Two-sided bounds for a Dirac particle in a hollow Gaussian well

In the continuum in two dimensions (ħ = c = 1, unit mass), the radial Dirac equations are G′ + κG/r = (1 + E − V)F and F′ − κF/r = (1 − E + V)G, with V = −0.3r²e^(−0.15r²). Bound the lowest level above −1 for κ = −1/2, κ = −3/2 and κ = 1/2. Errors are relative to the binding energy 1 − E.

Bounds are rounded outwards (lower ones down, upper ones up). Errors come from the printed numbers.

Eliminating F shows that Q = ∫[(G′ + κG/r)²/(1 + E − V) + (1 − E + V)G²] dr vanishes on an eigenfunction. Its denominator is positive for E > −1, as V ≤ 0. Completing the square with any guess y(r) for −F/G gives Q ≥ ∫(1 + y²)(L − E)G² dr, where L = V + (1 − y² + y′ − 2κy/r)/(1 + y²). So E ≥ inf L. Since Q falls as E rises, any G with Q < 0 at a trial energy under 1 puts a level below it (Talman's minimax). Averages are taken in G². From a simple start, and with coefficients from convex optimization, each step adds the term that does best and can be rounded and proved in interval arithmetic, with near ties going to the shorter formula. A few of the others, picked by rank, are compared with it, using unrounded and uncertified optima. The tables give L at a few radii, the lower bound's error, and the time to round and prove it. Errors are measured from the middle of a validated node count's interval.

Take κ = −1/2.
1. With y = 0.09, L = V + (0.9919 + 0.09/r)/1.0081 ≥ 0.282, tightest at r ≈ 2.6.
2. Adding r e^(−r) removes 59% of the error. That gain would be 75% as large with r/(1 + r²) and 13% with 1/(2 + r). With y = 0.4 − 1.4r e^(−r), y′ + y/r = 0.4/r + 1.4(r − 2)e^(−r) and L ≥ 0.425, tightest at r ≈ 3.0.
3. Adding r e^(−2r) removes 41% of the error. That gain would be 71% as large with r/(4 + r²) and 4.1% with 1/(1 + r). With y = 0.46 − 2r e^(−r) + 2r e^(−2r), y′ + y/r = 0.46/r + (2r − 4)e^(−r) + (4 − 4r)e^(−2r) and L ≥ 0.465, tightest at r ≈ 0.96 and 2.9.
4. Adding r e^(−0.1r) removes 47% of the error. That gain would be 99.6% as large with r/(100 + r²) and 49% with r/(25 + r²). The constant drops out. With y = −1.4r e^(−r) + 1.9r e^(−2r) + 0.167r e^(−0.1r), y′ + y/r = 1.4(r − 2)e^(−r) + 3.8(1 − r)e^(−2r) + 0.0167(20 − r)e^(−0.1r) and L ≥ 0.492, tightest at r ≈ 1.0, 2.9 and 11.
A node count gives 0.5226 < E < 0.5227.
step | L(0.5) | L(1.6) | L(2.7) | L(3.8) | L(5) | error | time
1 | 1.090 | 0.517 | 0.284 | 0.511 | 0.825 | 50% | 10 ms
2 | 0.453 | 0.608 | 0.435 | 0.507 | 0.699 | 20% | 0.1 s
3 | 0.678 | 0.499 | 0.469 | 0.525 | 0.670 | 12% | 0.2 s
4 | 0.663 | 0.512 | 0.496 | 0.533 | 0.623 | 6.4% | 0.2 s
G = √r e^(−0.34r) has ⟨V⟩ ≈ −0.41120 and ⟨0.34²/(1.646 − V)⟩ ≈ 0.05709, whose sum is below −0.354, so E ≤ 0.646 (26%). G = √r e^(−0.0608r²) has ⟨V⟩ = −228000/461041 ≈ −0.49453 and ⟨(0.1216r)²/(1.567 − V)⟩ ≈ 0.06141, whose sum is below −0.433, so E ≤ 0.567 (9.3%). The Schrödinger equation gives about 0.52083, rest mass included, which only the node count excludes.

Take κ = −3/2.
1. With y = 0.3, L = V + (0.91 + 0.9/r)/1.09 ≥ 0.403, tightest at r ≈ 2.8.
2. Adding r e^(−r) removes 69% of the error. That gain would be 67% as large with r/(1 + r²). With y = 0.5 − 1.49r e^(−r), y′ + 3y/r = 1.5/r + 1.49(r − 4)e^(−r) and L ≥ 0.551, tightest at r ≈ 0.77 and 3.1.
3. Adding r/√(4 + r²) removes 39% of the error. That gain would be 93% as large with r e^(−2r). With y = 2 − 3.1r e^(−r) − 1.51r/√(4 + r²), y′ + 3y/r = 6/r + 3.1(r − 4)e^(−r) − 1.51(16 + 3r²)/(4 + r²)^(3/2) and L ≥ 0.577, tightest at r ≈ 1.4 and 3.2.
A node count gives 0.6181 < E < 0.6182.
step | L(1) | L(2.1) | L(3) | L(4) | L(6) | error | time
1 | 1.402 | 0.545 | 0.410 | 0.606 | 0.924 | 56% | 10 ms
2 | 0.593 | 0.653 | 0.552 | 0.625 | 0.789 | 18% | 80 ms
3 | 0.688 | 0.616 | 0.581 | 0.618 | 0.740 | 11% | 0.1 s
G = r^(3/2) e^(−0.6r) has ⟨V⟩ ≈ −0.47182 and ⟨0.6²/(1.697 − V)⟩ ≈ 0.16815, whose sum is below −0.303, so E ≤ 0.697 (21%). G = r^(3/2) e^(−0.1r²) has ⟨V⟩ = −192/343 ≈ −0.55977 and ⟨(0.2r)²/(1.632 − V)⟩ ≈ 0.19153, whose sum is below −0.368, so E ≤ 0.632 (3.6%).

Take κ = 1/2.
1. With y = −1.36/r + 0.4, y′ − y/r = 2.72/r² − 0.4/r and L ≥ 0.46, tightest at r ≈ 0 and 2.9.
2. Adding r e^(−r) removes 80% of the error. That gain would be 99% as large with e^(−0.5r). With y = −0.8/r + 0.5 − 1.92r e^(−r), y′ − y/r = 1.6/r² − 0.5/r + 1.92r e^(−r) and L ≥ 0.589, tightest at r ≈ 1.4 and 3.2.
A node count gives 0.6203 < E < 0.6204.
step | L(0.8) | L(2) | L(3) | L(4.1) | L(6) | error | time
1 | 0.963 | 0.641 | 0.463 | 0.650 | 0.902 | 42% | 0.1 s
2 | 0.715 | 0.611 | 0.591 | 0.636 | 0.737 | 8.3% | 0.2 s
G = r^(3/2) e^(−0.56r) has ⟨V⟩ ≈ −0.44940 and ⟨(2/r − 0.56)²/(1.713 − V)⟩ ≈ 0.16208, whose sum is below −0.287, so E ≤ 0.713 (24%). G = r³ e^(−1.09r) has ⟨V⟩ ≈ −0.53690 and ⟨(3.5/r − 1.09)²/(1.641 − V)⟩ ≈ 0.17697, whose sum is below −0.359, so E ≤ 0.641 (5.4%).

Without the node counts, the best bounds above put E(−3/2) − E(−1/2) between 0.01 and 0.14, and E(1/2) − E(−3/2) between −0.05 and 0.07, which leaves the sign of this spin–orbit splitting open.